Casimir inequalities for a spin-½ Heisenberg strip with three sites, three squares and five pentagons per cell

Each cell n ∈ ℤ has spins aₙ, bₙ and cₙ of length ½ (ħ = 1), and

H = Σₙ [2 (aₙ·bₙ + aₙ·cₙ + bₙ·cₙ₊₁ + cₙ·aₙ₊₁) + aₙ·bₙ₊₁ + cₙ·aₙ₊₂].

Bound the ground-state energy per cell, e, in exact rationals by adding angular momenta.

Bounds and percentage ranges are rounded outwards (lower ends down, upper ends up), but a fraction's decimal after ≈ is rounded to the nearest. The gap and percentages come from the printed bounds.

Averaged over n, let x = ⟨aₙ·bₙ⟩, y = ⟨aₙ·cₙ⟩, z = ⟨aₙ·bₙ₊₁⟩, u = ⟨bₙ·cₙ₊₁⟩, v = ⟨cₙ·aₙ₊₁⟩ and w = ⟨cₙ·aₙ₊₂⟩, so that e = 2x + 2y + z + 2u + 2v + w. A block here is two groups of spins, with one coupling inside each and one between them. The pairs in a group of total length A add up to [A(A + 1) − Σs(s + 1)]/2, and groups of lengths A ≥ B have a scalar product in [−B(A + 1), AB]. A block's lowest level is a linear inequality on the means, and a linear program combines these.

Single bonds give x ≥ −3/4, y ≥ −3/4, z ≥ −3/4, u ≥ −3/4, v ≥ −3/4 and w ≥ −3/4, so e ≥ −3/2 − 3/2 − 3/4 − 3/2 − 3/2 − 3/4 = −15/2 = −7.5.

Blocks of three spins:
- a₂·(c₁ + b₂) ≥ −½×(1 + 1), so x + v ≥ −1 (the last optimum had −3/2).
- a₃·(c₁ + b₃) ≥ −½×(1 + 1), so x + w ≥ −1 (was −3/2).
- c₂·(b₁ + a₂) ≥ −½×(1 + 1), so y + u ≥ −1 (was −3/2).
- a₂·(c₁ + b₃) ≥ −½×(1 + 1), so z + v ≥ −1 (was −3/2).
Then e = (x + v) + (x + w) + 2(y + u) + (z + v) ≥ −1 − 1 − 2 − 1 = −5. An optimal point is x = −1/2, y = −1/2, z = −1/2, u = −1/2, v = −1/2, w = −1/2.

Blocks of four spins:
- a₁·(b₁ + c₁ + b₂) ≥ −½×(3/2 + 1), so x + y + z ≥ −5/4 (was −3/2).
- a₂·(c₁ + b₂ + c₂) ≥ −½×(3/2 + 1), so x + y + v ≥ −5/4 (was −3/2).
- b₂·(a₁ + a₂ + c₃) ≥ −½×(3/2 + 1), so x + z + u ≥ −5/4 (was −3/2).
- c₂·(b₁ + a₂ + a₃) ≥ −½×(3/2 + 1), so y + u + v ≥ −5/4 (was −3/2).
- c₂·(b₁ + a₂ + a₄) ≥ −½×(3/2 + 1), so y + u + w ≥ −5/4 (was −3/2).
- c₂·(b₁ + a₃ + a₄) ≥ −½×(3/2 + 1), so u + v + w ≥ −5/4 (was −3/2).
Then e = (1/3)(x + y + z) + (x + y + v) + (2/3)(x + z + u) + (1/3)(y + u + v) + (1/3)(y + u + w) + (2/3)(u + v + w) ≥ −5/12 − 5/4 − 5/6 − 5/12 − 5/12 − 5/6 = −25/6 ≈ −4.1667. An optimal point is x = −5/12, y = −5/12, z = −5/12, u = −5/12, v = −5/12, w = −5/12.

Blocks of five spins:
- c₂·(b₁ + a₂ + a₃ + a₄) ≥ −½×(2 + 1), so y + u + v + w ≥ −3/2 (was −5/3).
Then e = (x + y + v) + (x + z + u) + (y + u + v + w) ≥ −5/4 − 5/4 − 3/2 = −4. An optimal point is x = −1/2, y = −1/2, z = −1/4, u = −1/2, v = −1/4, w = −1/4. Such blocks of six gain nothing in x, y, z, u, v and w alone.

Bring in the uncoupled p = ⟨aₙ·aₙ₊₁⟩ and q = ⟨aₙ·cₙ₊₁⟩, which must cancel in the end:
- a₂·(c₁ + b₂ + c₂ + b₃) ≥ −½×(2 + 1), so x + y + z + v ≥ −3/2.
- With a₂ + a₃ of length 0 or 1, 2 (a₂ + a₃)·(c₁ + c₂ + b₃) + 5 a₂·a₃ is at least 0 − 15/4 = −15/4 or −5 + 5/4 = −15/4, so 2x + 2y + 2z + 4v + 2w + 5p ≥ −15/4.
- a₂·(c₁ + b₂ + b₃) ≥ −½×(3/2 + 1), so x + z + v ≥ −5/4.
- (a₁ + b₁ + c₂)² ≥ 3/4 (spin ½ or more) puts its three pairs' sum at or above (3/4 − 3×3/4)/2, so x + u + q ≥ −3/4.
- With a₂ + c₂ of length 0 or 1, −2 a₁·(a₂ + c₂) + a₂·c₂ is at least 0 − 3/4 = −3/4 or −1 + 1/4 = −3/4, so y − 2p − 2q ≥ −3/4.
Then e = (3/10)(x + y + z + v) + (1/5)(2x + 2y + 2z + 4v + 2w + 5p) + (1/5)(x + z + u) + (1/10)(x + z + v) + (x + u + q) + (1/5)(y + u + v) + (3/5)(y + u + v + w) + (1/2)(y − 2p − 2q) ≥ −9/20 − 3/4 − 1/4 − 1/8 − 3/4 − 1/4 − 9/10 − 3/8 = −77/20 = −3.85. An optimal point is x = −7/20, y = −1/4, z = −2/5, u = −1/2, v = −1/2, w = −1/4, p = 3/20, q = 1/10.

Bring in the uncoupled r = ⟨bₙ·aₙ₊₁⟩ and t = ⟨bₙ·aₙ₊₂⟩, which must cancel in the end:
- a₃·(c₁ + c₂ + b₃ + c₃ + b₄) ≥ −½×(5/2 + 1), so x + y + z + v + w ≥ −7/4.
- a₃·(c₁ + c₂ + b₃ + b₄) ≥ −½×(2 + 1), so x + z + v + w ≥ −3/2.
- With a₁ + b₁ of length 0 or 1, −2 a₂·(a₁ + b₁) + a₁·b₁ is at least 0 − 3/4 = −3/4 or −1 + 1/4 = −3/4, so x − 2p − 2r ≥ −3/4.
- With b₁ + a₂ + a₃ of length ½ or 3/2, 3 c₂·(b₁ + a₂ + a₃) + b₁·a₂ + b₁·a₃ + a₂·a₃ is at least −9/4 − 3/4 = −3 or −15/4 + 3/4 = −3, so 3y + 3u + 3v + p + r + t ≥ −3.
- b₁·a₃ ≤ ½×½, so t ≤ 1/4.
Then e = (9/28)(x + y + z + v + w) + (5/28)(2x + 2y + 2z + 4v + 2w + 5p) + (13/56)(x + z + u) + (5/56)(x + z + v + w) + (25/28)(x + u + q) + (3/28)(x − 2p − 2r) + (13/56)(y + u + v + w) + (3/14)(3y + 3u + 3v + p + r + t) + (25/56)(y − 2p − 2q) − (3/14)t ≥ −9/16 − 75/112 − 65/224 − 15/112 − 75/112 − 9/112 − 39/112 − 9/14 − 75/224 − 3/56 = −53/14 ≈ −3.7857. An optimal point is x = −11/28, y = −1/4, z = −5/14, u = −1/2, v = −11/28, w = −5/14, p = 3/28, q = 1/7, r = 1/14, t = 1/4.

All two-group blocks of up to six among nine consecutive spins (ordered a₁, b₁, c₁, a₂, …), with 24 unknowns, give e ≥ −3.5306 from 21 inequalities, a separate certificate that is not printed. The uncoupled p, q, r and t were picked with hindsight, by trying subsets of the means in this program's certificate.

From above, take products of blocks in which two groups at full length are coupled to their least total spin. The projection theorem gives the moments, and a bond between blocks has their product. Periods of 1, 2 and 3 cells were searched.
- Single spins, repeated every cell: point a₁ up and b₁, c₁ down. Then x = −1/4, y = −1/4, z = −1/4, u = 1/4, v = −1/4 and w = −1/4, so e ≤ −3/2 = −1.5.
- Pairs, repeated every two cells: couple a₁ with c₁ to a singlet, so that ⟨a₁·c₁⟩ = −3/4; likewise b₁ with c₂; likewise a₂ with b₂. Then x = (0 − 3/4)/2 = −3/8, y = (−3/4 + 0)/2 = −3/8, z = 0, u = (−3/4 + 0)/2 = −3/8, v = 0 and w = 0, so e ≤ −9/4 = −2.25.
- Up to four spins, repeated every two cells: couple a₁ + a₂ (spin 1) with c₁ + b₂ (spin 1) to a singlet, so that, for example, ⟨a₁·c₁⟩ = −1/2; couple b₁ with c₂ to a singlet, so that ⟨b₁·c₂⟩ = −3/4. Then x = (0 − 1/2)/2 = −1/4, y = (−1/2 + 0)/2 = −1/4, z = (−1/2 + 0)/2 = −1/4, u = (−3/4 + 0)/2 = −3/8, v = (−1/2 + 0)/2 = −1/4 and w = 0, so e ≤ −5/2 = −2.5.

Numerically, locally translation-invariant density matrices on 11 spins certify e ≥ −3.125 (1 s for the best cluster tried), and a matrix-product state of bond dimension 32 certifies e ≤ −2.989 (3 s). The gap between the rational bounds −3.5306 (from all two-group blocks) and −5/2 is 1.03, about 34% of |e| ≈ 2.989. By the numerical bounds, the rational lower bound's own error is 39 to 53% of that gap.

The matrix-product state has x = −0.324, y = −0.193, z = −0.236, u = −0.389, v = −0.405, w = −0.131, p = 0.122, q = 0.085, r = 0.025 and t = 0.169 (uncertified). Its excess over −53/14 is the sum of each inequality's slack times its multiplier:

inequality | slack | multiplier | product
x + y + z + v + w ≥ −7/4 | 0.461 | 9/28 | 0.148
2x + 2y + 2z + 4v + 2w + 5p ≥ −15/4 | 0.972 | 5/28 | 0.174
x + z + u ≥ −5/4 | 0.301 | 13/56 | 0.070
x + z + v + w ≥ −3/2 | 0.404 | 5/56 | 0.036
x + u + q ≥ −3/4 | 0.122 | 25/28 | 0.109
x − 2p − 2r ≥ −3/4 | 0.132 | 3/28 | 0.014
y + u + v + w ≥ −3/2 | 0.382 | 13/56 | 0.089
3y + 3u + 3v + p + r + t ≥ −3 | 0.355 | 3/14 | 0.076
y − 2p − 2q ≥ −3/4 | 0.143 | 25/56 | 0.064
t ≤ 1/4 | 0.081 | 3/14 | 0.017

These products, from the rounded means, add up to 0.797.

With coupling J on the z and w bonds, e = 2x + 2y + Jz + 2u + 2v + Jw. Keep to coupled pairs. Other blocks then matter too:
- b₁·(a₁ + c₂) ≥ −½×(1 + 1), so x + u ≥ −1.
- a₃·(c₁ + c₃ + b₄) ≥ −½×(3/2 + 1), so y + z + w ≥ −5/4.
- a₃·(c₁ + b₄) ≥ −½×(1 + 1), so z + w ≥ −1.

J | optimal x, y, z, u, v, w | e ≥
0 to 2 | −1/2, −1/4, −1/4, −1/2, −1/2, −1/4 | −7/2 − (1/2)J
2 to 8 | −1/4, −1/4, −1/2, −1/2, −1/4, −1/2 | −5/2 − J